Quantum Max Cut on a graph with 7 vertices and 14 edges

On 7 qubits, hᵢⱼ = (1 − SWAPᵢⱼ)/2 projects on a singlet. Bound the top eigenvalue λ of Σ hᵢⱼ over the 14 edges 1–2, 1–3, 2–3, 2–6, 2–7, 3–4, 3–5, 3–7, 4–5, 4–6, 4–7, 5–6, 5–7, 6–7.

Bounds are rounded outwards (lower ones down, upper ones up). Percentages come from the printed bounds, and the share of λ that the matching achieves is rounded down.

Any state's score bounds λ from below. A maximum cut, {1,3,6,7} | {2,4,5}, misses 1–3, 3–7, 4–5, 6–7, and scores 10/2 as a product state. Singlets on the matching 2–7, 3–5, 4–6 leave 1/4 on the other edges, and score 3 + 11/4 = 5.75.

From above, a star of d edges has Σh ≤ (d+1)/2, so the positive parts of 2⟨h⟩ − 1 form a fractional matching. Its dual, yᵢ + yⱼ ≥ 1 with y = 1/2 on every vertex, gives λ ≤ (14 + 3.5)/2 = 8.75.

Squares of Hermitian operators are nonnegative, and expand by h² = h and {hᵢⱼ, hᵢₖ} = (hᵢⱼ + hᵢₖ − hⱼₖ)/2. Images are under (4 5).
  (7 − 3(h₁₂ + h₂₆) − h₂₃ − 4h₂₇)² = 49 − 21(h₁₂ + h₂₆) − 8h₂₃ − 26h₂₇ − 1.5(h₁₃ + h₃₆) − 4.5h₁₆ − 6(h₁₇ + h₆₇) − 2h₃₇, weight 5
  (6 − 2(h₁₃ + h₃₇) − 3(h₃₄ + h₃₅))² = 36 − 12(h₁₃ + h₃₇) − 16.5(h₃₄ + h₃₅) − 3(h₁₄ + h₁₅ + h₄₇ + h₅₇) − 2h₁₇ − 4.5h₄₅, weight 8
  (2 − (h₃₄ + h₄₅ + h₄₆ + h₄₇))² = 4 − 1.5(h₃₄ + h₄₅ + h₄₆ + h₄₇) − 0.5(h₃₅ + h₃₆ + h₃₇ + h₅₆ + h₅₇ + h₆₇), weight 53, 2 images
  (6 − 3(h₂₆ + h₄₆ + h₅₆) − 2h₆₇)² = 36 − 15(h₂₆ + h₄₆ + h₅₆) − 11h₆₇ − 4.5(h₂₄ + h₂₅ + h₄₅) − 3(h₂₇ + h₄₇ + h₅₇), weight 10
  (8 − 4(h₂₇ + h₃₇ + h₄₇ + h₅₇) − 3h₆₇)² = 64 − 18(h₂₇ + h₃₇ + h₄₇ + h₅₇) − 15h₆₇ − 8(h₂₃ + h₂₄ + h₂₅ + h₃₄ + h₃₅ + h₄₅) − 6(h₂₆ + h₃₆ + h₄₆ + h₅₆), weight 8
  (3 − 2(h₁₂ + h₁₃ + h₂₃))² = 9 − 6(h₁₂ + h₁₃ + h₂₃), weight 33
The weighted sum is ≥ 0, with constant 5×49 + 8×36 + 2×53×4 + 10×36 + 8×64 + 33×9 = 2126. Dropping non-edges, each coefficient of −h should reach 304:
  1–2: 5×21 + 33×6 = 303, short by 1
  1–3: 5×1.5 + 8×12 + 33×6 = 301.5, short by 2.5
  2–3: 5×8 + 8×8 + 33×6 = 302, short by 2
  2–6: 5×21 + 10×15 + 8×6 = 303, short by 1
  2–7: 5×26 + 10×3 + 8×18 = 304
  3–4, 3–5: 8×16.5 + 53×1.5 + 53×0.5 + 8×8 = 302, short by 2 each
  3–7: 5×2 + 8×12 + 2×53×0.5 + 8×18 = 303, short by 1
  4–5: 8×4.5 + 2×53×1.5 + 10×4.5 + 8×8 = 304
  4–6, 5–6: 53×1.5 + 53×0.5 + 10×15 + 8×6 = 304
  4–7, 5–7: 8×3 + 53×1.5 + 53×0.5 + 10×3 + 8×18 = 304
  6–7: 5×6 + 2×53×0.5 + 10×11 + 8×15 = 313
Since h ≤ 1, λ ≤ (2126 + 11.5)/304 < 7.0313.

Diagonalization certifies 6.62611 ≤ λ ≤ 6.62612. Measured from the lower end, the stars are 32% off and these squares 6.1%. At level k of a hierarchy, a semidefinite program finds the best sum of squares of degree-k polynomials in Paulis or swaps:
  Pauli level 1 (16 moments): λ ≤ 8.4106, 27% off
  swap level 1 (81 moments): λ ≤ 6.7214, 1.4% off
  Pauli level 2 (81 moments): λ ≤ 6.6513, 0.38% off
  swap level 2 (141 moments, 0.7 s): λ ≤ 6.62612, <0.001% off

Uncertified ⟨h⟩ at swap level 1 (in brackets, the top eigenstate), for one edge of each symmetry class: 0.55 (0.34) on 1–2, 0.48 (0.48) on 1–3, 0.39 (0.52) on 2–3, 0.59 (0.64) on 2–6, 0.68 (0.72) on 2–7, 0.61 (0.65) on 3–4, 0.19 (0.10) on 3–7, 0.10 (0.00) on 4–5, 0.66 (0.67) on 4–6, 0.56 (0.59) on 4–7, 0.08 (0.02) on 6–7. The relaxation puts 7.720 on the 21 pairs within {1…7}, where a total spin ≥ 1/2 allows (7 − 1)(7 + 3)/8 = 7.5. That constraint alone gives 6.6382, closing 87% of the gap. Summed before rounding, the relaxation puts 4.033 on 3–4, 3–5, 3–7, 4–5, 4–6, 4–7, 5–6, 5–7, 6–7, whose top eigenvalue is ≈ 4.000. That constraint alone gives 6.7181, closing 3% of the gap.

Total spin 7/2 scores 0. For each lower total spin S, the top eigenvalue, and its bound from swap level 1 with ⟨hS²⟩ = S(S+1)⟨h⟩ imposed:
  S = 5/2, irrep [6,1], dimension 7 − 1 = 6: 3.283; bound 3.284
  S = 3/2, irrep [5,2], dimension 21 − 7 = 14: 5.523; bound 5.525
  S = 1/2, irrep [4,3], dimension 35 − 21 = 14: 6.626; bound 6.635
Only S = 1/2 has a bound reaching λ.

By the printed squares alone, the matching achieves 5.75/7.0313 ≥ 81.7% of λ.